Spectral gap of a quantum graph with 14 vertices and 20 wires

The wires are AD, BJ, CD, CI, DE, EF, EJ, EK, FG, IK, KL of length 1; AB, AM, BC, BL, FL, GH, GJ, HI, HN of length 3. The Hamiltonian is −d²/dx², with ψ continuous and outgoing slopes that add up to zero at each vertex, so λ₁ = 0. Bound the gap λ₂. Does an extra wire raise it or lower it?

Bounds are rounded outwards (lower ones down, upper ones up). Percentages and ratios come from the printed bounds.

Cutting AM or HN disconnects the graph, so rearrangement compares it only with an interval of the same length 38 (Nicaise): λ₂ ≥ π²/1444 ≥ 0.00683.

From above, take ψ linear on each wire, with A = −3, B = −2, C = −1, D = −2, E = −1, F = 0, G = 1, H = 5, I = 0, J = −1, K = −1, L = −1, M = −5, N = 8.

wire | ℓ | ∫ψ′² | ∫ψ | ∫ψ²
AB | 3 | 1/3 | −15/2 | 19
AD | 1 | 1 | −5/2 | 19/3
AM | 3 | 4/3 | −12 | 49
BC | 3 | 1/3 | −9/2 | 7
BJ | 1 | 1 | −3/2 | 7/3
BL | 3 | 1/3 | −9/2 | 7
CD | 1 | 1 | −3/2 | 7/3
CI | 1 | 1 | −1/2 | 1/3
DE | 1 | 1 | −3/2 | 7/3
EF | 1 | 1 | −1/2 | 1/3
EJ | 1 | 0 | −1 | 1
EK | 1 | 0 | −1 | 1
FG | 1 | 1 | 1/2 | 1/3
FL | 3 | 1/3 | −3/2 | 1
GH | 3 | 16/3 | 9 | 31
GJ | 3 | 4/3 | 0 | 1
HI | 3 | 25/3 | 15/2 | 25
HN | 3 | 3 | 39/2 | 129
IK | 1 | 1 | −1/2 | 1/3
KL | 1 | 0 | −1 | 1
all | 38 | 86/3 | −5 | 860/3

With its mean removed, λ₂ ≤ (86/3)/(860/3 − (−5)²/38) = 3268/32605 ≤ 0.1003.

On all such functions, ∫ψ′² − 0.096∫ψ² has the diagonal (1.443, 1.68, 2.173, 2.904, 3.872, 2.173, 1.443, 0.712, 2.173, 2.173, 2.904, 1.443, 0.2373, 0.2373) and the off-diagonals −1.016 for ℓ = 1 and −0.3813 for ℓ = 3. Of its pivots 1.44, 1.58, 2.08, 1.58, 3.22, 1.85, 0.885, 0.548, 1.15, 0.080, −17.5, 3.29, 0.140, 0.0066, one is negative, so these functions' gap exceeds 0.096. The rest of a general ψ vanishes at the vertices, adds its energy without a cross term, and costs at least π²/9. By Cauchy–Schwarz, 1/λ₂ ≤ 1/0.096 + 9/π², so λ₂ ≥ 0.08827. Dividing the wires into equal elements, the same two arguments give:

length | nodes | lower | upper | width/upper | time
1 | 32 | 0.09125 | 0.09211 | 0.93% | 3 ms
1/2 | 70 | 0.09136 | 0.09159 | 0.25% | 6 ms
1/4 | 146 | 0.091397 | 0.091450 | 0.058% | 10 ms
1/8 | 298 | 0.091404 | 0.091418 | 0.015% | 60 ms

On a wire of length ℓ, a solution of energy k² is fixed by its end values, which allows an exact count. The number of levels below k² is Σ⌊kℓ/π⌋ plus the number of negative Gaussian pivots of the vertex matrix with diagonal Σ cot kℓ and off-diagonals −1/sin kℓ.

Here every kℓ is below π, so only the pivots count.

k | pivots, A to N | count
0.30233 | 4.77, 5.22, 6.89, 5.24, 10.7, 6.14, 2.93, 1.80, 3.81, 0.242, −64.4, 10.9, 0.454, 4.7×10⁻⁵ | 1
0.30234 | 4.77, 5.21, 6.89, 5.24, 10.7, 6.14, 2.93, 1.80, 3.81, 0.241, −64.5, 10.9, 0.454, −4.8×10⁻⁵ | 2

The count alone gives 0.0914034 ≤ λ₂ ≤ 0.0914095, and its lower bound is 13 times the first one. The elements' best lower bound is sharper, so in all 0.091404 ≤ λ₂ ≤ 0.0914095.

An extra wire adds both a connection and some length. The same count is repeated for four of the 91 pairs of vertices, starting where the trial ψ differs most.

added | ℓ | trial ψ at its vertices | new λ₂ ≥ | new λ₂ ≤ | change of midpoint
MN | 1 | −5, 8 | 0.12760 | 0.12761 | +40%
MN | 3 | −5, 8 | 0.095469 | 0.095470 | +4.4%
MN | 8 | −5, 8 | 0.052061 | 0.052062 | −43%
AG | 1 | −3, 1 | 0.10352 | 0.10353 | +13%
AG | 3 | −3, 1 | 0.098458 | 0.098460 | +7.7%
AG | 8 | −3, 1 | 0.089352 | 0.089353 | −2.2%
GJ | 1 | 1, −1 | 0.097111 | 0.097112 | +6.2%
GJ | 3 | 1, −1 | 0.094290 | 0.094291 | +3.2%
GJ | 8 | 1, −1 | 0.092075 | 0.092076 | +0.73%
IL | 1 | 0, −1 | 0.092754 | 0.092755 | +1.5%
IL | 3 | 0, −1 | 0.092021 | 0.092022 | +0.67%
IL | 8 | 0, −1 | 0.090703 | 0.090704 | −0.77%

Among these, the largest rise is 40%, for MN of length 1, and the largest fall is 43%, for MN of length 8.